Sharing out the kinetic energy in H₅⁴⁺ as a piece of the body-centred cubic lattice

Nuclei 1–5, each of charge 1, are fixed at (0,2,0), (1,1,1), (2,0,0), (2,2,0) and (2,2,2), in units of 4/√3. An electron in ℝ³, at distances r₁, …, r₅ from them, has H = −½Δ − 1/r₁ − … − 1/r₅ in atomic units. How well do fragments of fewer than 5 nuclei bound its ground energy E from below?

Bounds are rounded outwards (lower ones down, upper ones up). Gaps, and the percentages of them closed, come from the printed bounds.

The point group C₃v makes the sites within {1,3,5} equivalent. The distances are
site | to 1 | to 2 | to 3 | to 4 | to 5
1 | 0 | 4 | 6.53 | 4.62 | 6.53
2 | 4 | 0 | 4 | 4 | 4
4 | 4.62 | 4 | 4.62 | 0 | 4.62

If H is an average of Hamiltonians with charges on fewer sites, E is at least the average of their ground energies, since H's ground state is a trial state for each of these fragments. If each fragment's weight is shared among its images under C₃v, it's enough to match the total charges 3 on {1,3,5}, 1 on {2} and 1 on {4}. Single atoms do best with charge 5 each and the weights 3/5, 1/5 and 1/5, which gives E ≥ −12.5. For more sites, a search with linear programs picks weights, and charges in steps of 0.5. Pairs are certified in spheroidal coordinates, larger fragments by Birman–Schwinger.

With nearest-neighbour pairs:
−½Δ − 4/r₁ ≥ −8, weight 5/12
−½Δ − 4/r₁ − 3/r₂ (sites 4 apart) ≥ −8.751, weight 1/3
−½Δ − 4/r₄ ≥ −8, weight 1/4
The charges add up: (5/12)(4) + (1/3)(4) = 3 on {1,3,5}; (1/3)(3) = 1 on {2}; (1/4)(4) = 1 on {4}. So E ≥ −(5/12)(8) − (1/3)(8.751) − (1/4)(8) ≥ −8.251.

With all pairs:
−½Δ − 2.5/r₁ − 2.5/r₃ (sites 6.53 apart) ≥ −3.508, weight 3/5
−½Δ − 2.5/r₂ − 2.5/r₄ (sites 4 apart) ≥ −3.754, weight 2/5
The charges add up: (3/5)(5) = 3 on {1,3,5}; (2/5)(2.5) = 1 on {2}; (2/5)(2.5) = 1 on {4}. So E ≥ −(3/5)(3.508) − (2/5)(3.754) ≥ −3.607.

With triples:
−½Δ − 1.5/r₁ − 1.5/r₂ − 1.5/r₄ (sites 4, 4.62, 4 apart) ≥ −1.913, weight 2/9
−½Δ − 2/r₁ − 2/r₂ − 2/r₄ ≥ −3.032, weight 1/3
−½Δ − 1.5/r₁ − 1.5/r₃ − 1.5/r₅ (sites 6.53, 6.53, 6.53 apart) ≥ −1.605, weight 4/9
The charges add up: (2/9)(1.5) + (1/3)(2) + (4/9)(4.5) = 3 on {1,3,5}; (2/9)(1.5) + (1/3)(2) = 1 on {2}; (2/9)(1.5) + (1/3)(2) = 1 on {4}. So E ≥ −(2/9)(1.913) − (1/3)(3.032) − (4/9)(1.605) ≥ −2.150.

With quadruples:
−½Δ − 1.5/r₁ − 1.5/r₂ − 1.5/r₃ − 1.5/r₄ (sites 4, 6.53, 4.62, 4, 4, 4.62 apart) ≥ −2.299, weight 1/2
−½Δ − 1/r₁ − 1/r₂ − 1/r₃ − 1/r₅ (sites 4, 6.53, 6.53, 4, 4, 6.53 apart) ≥ −1.270, weight 1/4
−½Δ − 1/r₁ − 1/r₃ − 1/r₄ − 1/r₅ (sites 6.53, 4.62, 6.53, 4.62, 6.53, 4.62 apart) ≥ −1.176, weight 1/4
The charges add up: (1/2)(3) + (1/4)(3) + (1/4)(3) = 3 on {1,3,5}; (1/2)(1.5) + (1/4)(1) = 1 on {2}; (1/2)(1.5) + (1/4)(1) = 1 on {4}. So E ≥ −(1/2)(2.299) − (1/4)(1.270) − (1/4)(1.176) ≥ −1.761.

All 5 nuclei together, with 15 Sturmian shells each, give −1.5546 ≤ E ≤ −1.5489 in 2.7 s. Gaps are measured from −1.5489.
fragments | site sets tried | lower | gap/(−E) | previous gap closed | added time
atoms | 3 | −12.5 | 707% | – | –
nearest-neighbour pairs | 2 | −8.251 | 433% | 39% | 0.2 s
all pairs | 4 | −3.607 | 133% | 69% | 0.1 s
triples | 4 | −2.150 | 39% | 71% | 12 s
quadruples | 3 | −1.761 | 14% | 65% | 14 s

By weight, the chosen pairs are 5.52 apart, against 4.95 over all 10 pairs. Searching again without one pair and its equivalents takes −3.607 to −4.968 for {1,3} and −3.671 for {2,4}. The pair bound lets each fragment choose its own state, with these uncertified moments:
state | ⟨−½Δ⟩ | ⟨1/r⟩ at 1,3,5 | ⟨1/r⟩ at 2 | ⟨1/r⟩ at 4
{1,3}, charges 2.5, 2.5 | 3.12 | 1.33 | – | –
{2,4}, charges 2.5, 2.5 | 3.10 | – | 1.37 | 1.37
all 5 | 0.41 | 0.267 | 0.767 | 0.390
On average they pay 3.11 of kinetic energy for 6.72 of attraction, where the real state pays 0.41 for 2.0.

The nuclei repel by at least 2.108, so the −2.150 from triples, unlike the atoms' bound, puts this geometry above −0.5, the energy of hydrogen and 4 distant bare nuclei.